Proving Temple's hypothesis for ¹A′, ³A′ and ³A″ in He₂H³⁺ (isosceles triangle with apex angle 120°, R = 1.25 bohr)

Two electrons move in the continuum around fixed nuclei: He(1) and H are each a distance R from He(2), at an angle of 120°, where R = 1.25. In atomic units Ĥ = h₁ + h₂ + 1/r₁₂, with h = −∇²/2 − 2/r_He(1) − 2/r_He(2) − 1/r_H. Energies omit the nuclear repulsion, 2/1.25 + 4/1.25 + 2/2.165 ≈ 5.724. The point group is Cs, with He(1) at (0.90, 0, 0), He(2) at (−0.31, −0.30, 0) and H at (−1.18, 0.60, 0). In each of the sectors ¹A′ (totally symmetric), ³A′ and ³A″ (transforming like z), the levels are E₀ ≤ E₁ ≤ …, with each multiplet counted once. How much repulsion must a bound on E₁ keep for Temple's inequality to bound E₀?

Bounds are rounded outwards (lower ones and ρ down, upper ones up). Gaps and widths come from the printed numbers, and the gaps are rounded up.

For a normalized ψ of K symmetrized correlated Gaussians, λ = ⟨Ĥ⟩ is an upper bound and r = (Ĥ − λ)ψ is the residual. If λ < ρ ≤ E₁, then (Ĥ − E₀)(Ĥ − ρ) ≥ 0, which gives Temple's E₀ ≥ λ − ‖r‖²/(ρ − λ). Even with half its kinetic energy, h is certified to stay above −6.8. So with T the electrons' kinetic energy and any s > 0, Ĥ + c ≥ (T + s)/2 for c = 13.6 + s/2. Dividing the product by Ĥ + c discounts the residual's short wavelengths, and gives the weighted bound E₀ ≥ λ − μ(ρ + c)/(ρ − λ) for a certified μ ≥ 2⟨r|(T + s)⁻¹|r⟩. Both norms are rounded up far enough to cover the rounding of λ.

The states of h below −0.94 are counted by the eigenvalues above 1 of its Birman–Schwinger kernel. Expanding that in 1518 Sturmians, with a bound on the rest, shows that eigenvalue number 15 is at most 0.957, so there are only 14: 10×a′ + 4×a″. Gaussian orbitals |i⟩ approximate those, and 8×a′ + 3×a″ more, marked °, allow for correlation. Bounds on their residuals prove h ≥ Σ eᵢ|i⟩⟨i| − 0.94(1 − P), where P projects on all 25. These are the main ones used below, with their radius about the centre of charge, their mean inverse distance from each kind of centre (which shows where they sit) and their e:

orbital | √⟨r²⟩ | ⟨1/r_He(1)⟩ | ⟨1/r_He(2)⟩ | ⟨1/r_H⟩ | e
1a′ | 0.885 | 1.30 | 1.71 | 0.70 | −4.632
2a′ | 1.18 | 1.62 | 1.24 | 0.70 | −3.430
3a′ | 1.54 | 0.62 | 0.90 | 1.06 | −2.411
1a″ | 1.60 | 0.70 | 0.77 | 0.56 | −2.153
4a′ | 2.0 | 0.61 | 0.76 | 0.63 | −1.898
5a′ | 2.2 | 0.68 | 0.53 | 0.58 | −1.588
2a″ | 2.3 | 0.54 | 0.52 | 0.50 | −1.368
7a′ | 2.8 | 0.56 | 0.50 | 0.39 | −1.355
3a″ | 2.6 | 0.44 | 0.47 | 0.42 | −1.227
9a′ | 3.3 | 0.36 | 0.44 | 0.43 | −1.146
4a″ | 3.4 | 0.38 | 0.41 | 0.33 | −1.089
11a′° | 2.2 | 0.99 | 0.71 | 0.88 | −0.737
5a″° | 2.2 | 0.84 | 0.72 | 0.58 | −0.572
16a′° | 2.1 | 1.50 | 0.73 | 0.57 | −0.457
17a′° | 2.2 | 0.75 | 1.18 | 0.66 | −0.339

Without repulsion a configuration has its bare energy, the sum of its e. A state with an electron outside P is only known to lie above −4.632 − 0.94 = −5.572, a ceiling on every bound from these orbitals. Bazley's projection restores part of the repulsion: by Cauchy–Schwarz, 1/r₁₂ is at least the operator that is (Q r₁₂ Q)⁻¹ on a set Q of configurations and 0 elsewhere, so that replacement lowers every level. A bound is set either by an eigenvalue of the matrix inside Q or by something left outside. Q starts from the lowest two configurations. Each later step adds the lowest one outside if that holds the bound down, and otherwise the one that gains most at that step. The first few give a certificate: with their bare energies D on a diagonal and a rounded matrix M ≥ Q r₁₂ Q, completing squares in D + M⁻¹ − x leaves as many negative ones as there are eigenvalues below x. That is done with the exact M⁻¹ and shown rounded, without terms under 0.0005, and rounding M and x can leave it a little below the table's row for the same configurations. The conclusions use each table's last row, and not these short certificates. Each table also shows how far below λ the two bounds on E₀ fall with that ρ, rounded up.

¹A′ has 18·19/2 (a′⊗a′) + 7·8/2 (a″⊗a″) = 199 configurations. With K = 256 (26 s), λ = −8.1817281, ‖r‖² = 0.126, s = 2, c = 14.6 and μ = 9.72×10⁻⁶.

added to Q | its bare energy | ρ set by | ρ | ρ − λ | Temple gap | weighted gap
nothing |  | 1a′ 2a′ | −8.062 | 0.1197281 | 1.06 | 0.0005308
(1a′)² | −4.632 − 4.632 = −9.264 | 1a′ 2a′ | −8.062 | 0.1197281 | 1.06 | 0.0005308
1a′ 2a′ | −4.632 − 3.430 = −8.062 | Q's matrix | −7.095 | 1.0867281 | 0.116 | 0.0000672
1a′ 7a′ | −4.632 − 1.355 = −5.987 | Q's matrix | −7.079 | 1.1027281 | 0.115 | 0.0000663
1a′ 16a′° | −4.632 − 0.457 = −5.089 | Q's matrix | −7.070 | 1.1117281 | 0.114 | 0.0000659
2a′ 5a′ | −3.430 − 1.588 = −5.018 | Q's matrix | −7.061 | 1.1207281 | 0.113 | 0.0000654
2a′ 11a′° | −3.430 − 0.737 = −4.167 | Q's matrix | −7.051 | 1.1307281 | 0.112 | 0.0000649
all 199 |  | Q's matrix | −6.968 | 1.2137281 | 0.104 | 0.0000612

Dropping the repulsion already gives ρ > λ. For the first three, with x = −7.081:

rows of M | rows of M⁻¹, to four decimals | diagonal of D + M⁻¹ − x
1.116  −0.052  0.019 | 0.8982  0.0444  −0.0023 | −1.2848
−0.052  1.039  −0.247 | 0.0444  0.9865  0.0916 | 0.0055
0.019  −0.247  2.651 | −0.0023  0.0916  0.3858 | 1.4798

The quadratic form is about 1.480(v₃ − 0.002v₁ + 0.062v₂)² − 1.285(v₁ − 0.035v₂)² + 0.0013v₂². Outside Q nothing is below 1a′ 3a′ at −7.043, so E₁ ≥ −7.081, against the table's −7.079.

³A′ has 18·17/2 (a′⊗a′) + 7·6/2 (a″⊗a″) = 174 configurations. With K = 256 (27 s), λ = −7.363732, ‖r‖² = 0.132, s = 2, c = 14.6 and μ = 1.16×10⁻⁵.

added to Q | its bare energy | ρ set by | ρ | ρ − λ | Temple gap | weighted gap
nothing |  | 1a′ 3a′ | −7.043 | 0.320732 | 0.412 | 0.000274
1a′ 2a′ | −4.632 − 3.430 = −8.062 | 1a′ 3a′ | −7.043 | 0.320732 | 0.412 | 0.000274
1a′ 3a′ | −4.632 − 2.411 = −7.043 | 1a′ 4a′ | −6.530 | 0.833732 | 0.159 | 0.000113
1a′ 4a′ | −4.632 − 1.898 = −6.530 | Q's matrix | −6.485 | 0.878732 | 0.151 | 0.000108
1a′ 9a′ | −4.632 − 1.146 = −5.778 | Q's matrix | −6.476 | 0.887732 | 0.149 | 0.000107
1a′ 17a′° | −4.632 − 0.339 = −4.971 | Q's matrix | −6.469 | 0.894732 | 0.148 | 0.000106
3a′ 4a′ | −2.411 − 1.898 = −4.309 | Q's matrix | −6.463 | 0.900732 | 0.147 | 0.000105
all 174 |  | Q's matrix | −6.433 | 0.930732 | 0.142 | 0.000102

Dropping the repulsion already gives ρ > λ. For the first three, with x = −6.485:

rows of M | rows of M⁻¹, to four decimals | diagonal of D + M⁻¹ − x
1.598  −0.071  0.067 | 0.6277  0.0238  −0.0196 | −0.9493
−0.071  1.795  −0.092 | 0.0238  0.5593  0.0245 | 0.0013
0.067  −0.092  2.038 | −0.0196  0.0245  0.4924 | 0.4474

The quadratic form is about −0.949(v₁ − 0.025v₂ + 0.021v₃)² + 0.448(v₃ + 0.054v₂)² + 0.0006v₂². Outside Q nothing is below 1a′ 5a′ at −6.220, so E₁ ≥ −6.485.

³A″ has 18·7 (a′⊗a″) = 126 configurations. With K = 256 (40 s), λ = −6.160249, ‖r‖² = 0.104, s = 5, c = 16.1 and μ = 2.81×10⁻⁵.

added to Q | its bare energy | ρ set by | ρ | ρ − λ | Temple gap | weighted gap
nothing |  | 1a′ 2a″ | −6.000 | 0.160249 | 0.649 | 0.001772
1a′ 1a″ | −4.632 − 2.153 = −6.785 | 1a′ 2a″ | −6.000 | 0.160249 | 0.649 | 0.001772
1a′ 2a″ | −4.632 − 1.368 = −6.000 | 1a′ 3a″ | −5.859 | 0.301249 | 0.346 | 0.000956
1a′ 3a″ | −4.632 − 1.227 = −5.859 | 1a′ 4a″ | −5.721 | 0.439249 | 0.237 | 0.000664
1a′ 4a″ | −4.632 − 1.089 = −5.721 | 2a′ 1a″ | −5.583 | 0.577249 | 0.181 | 0.000512
2a′ 1a″ | −3.430 − 2.153 = −5.583 | Q's matrix | −5.574 | 0.586249 | 0.178 | 0.000505
1a′ 5a″° | −4.632 − 0.572 = −5.204 | ceiling | −5.572 | 0.588249 | 0.177 | 0.000503

Dropping the repulsion already gives ρ > λ. For the first three, with x = −5.574:

rows of M | rows of M⁻¹, to four decimals | diagonal of D + M⁻¹ − x
1.783  −0.039  −0.081 | 0.5618  0.0091  0.0175 | −0.6492
−0.039  2.345  0.028 | 0.0091  0.4266  −0.0043 | 0.0006
−0.081  0.028  2.582 | 0.0175  −0.0043  0.3879 | 0.1029

The quadratic form is about −0.649(v₁ − 0.014v₂ − 0.027v₃)² + 0.103(v₃ − 0.040v₂)² + 0.0006v₂². Outside Q nothing is below 1a′ 4a″ at −5.721, so E₁ ≥ −5.721.

Below, E₀ is enclosed by λ and the smallest gap. Separate Ritz calculations bound E₁ from above. The width of E₀'s enclosure is given relative to the ionization energy (the ion's ground energy, from a separate trial function, less this level's upper bound: −4.629 + 8.181 = 3.552 for ¹A′, −4.629 + 7.363 = 2.734 for ³A′, −4.629 + 6.160 = 1.531 for ³A″).

sector | leading configurations of E₀ → E₁ (uncertified) | E₀ | width | E₁ | E₁ − E₀
¹A′ | (1a′)² (96%) → 1a′ 2a′ (92%) | [−8.1817893, −8.1817281] | 0.0017% | [−6.968, −6.892] | [1.213, 1.290]
³A′ | 1a′ 2a′ (99%) → 1a′ 3a′ (97%) | [−7.363834, −7.363732] | 0.0037% | [−6.433, −6.419] | [0.930, 0.945]
³A″ | 1a′ 1a″ (97%) → not identified | [−6.160752, −6.160249] | 0.033% | [−5.572, −5.516] | [0.588, 0.645]

The second Ritz value of ψ's Gaussians, −6.390 in ³A′ and −5.513 in ³A″, is above E₁ and would be a false ρ. The lowest triplet is ³A′, as the same methods give ³A″ ≥ −6.160752.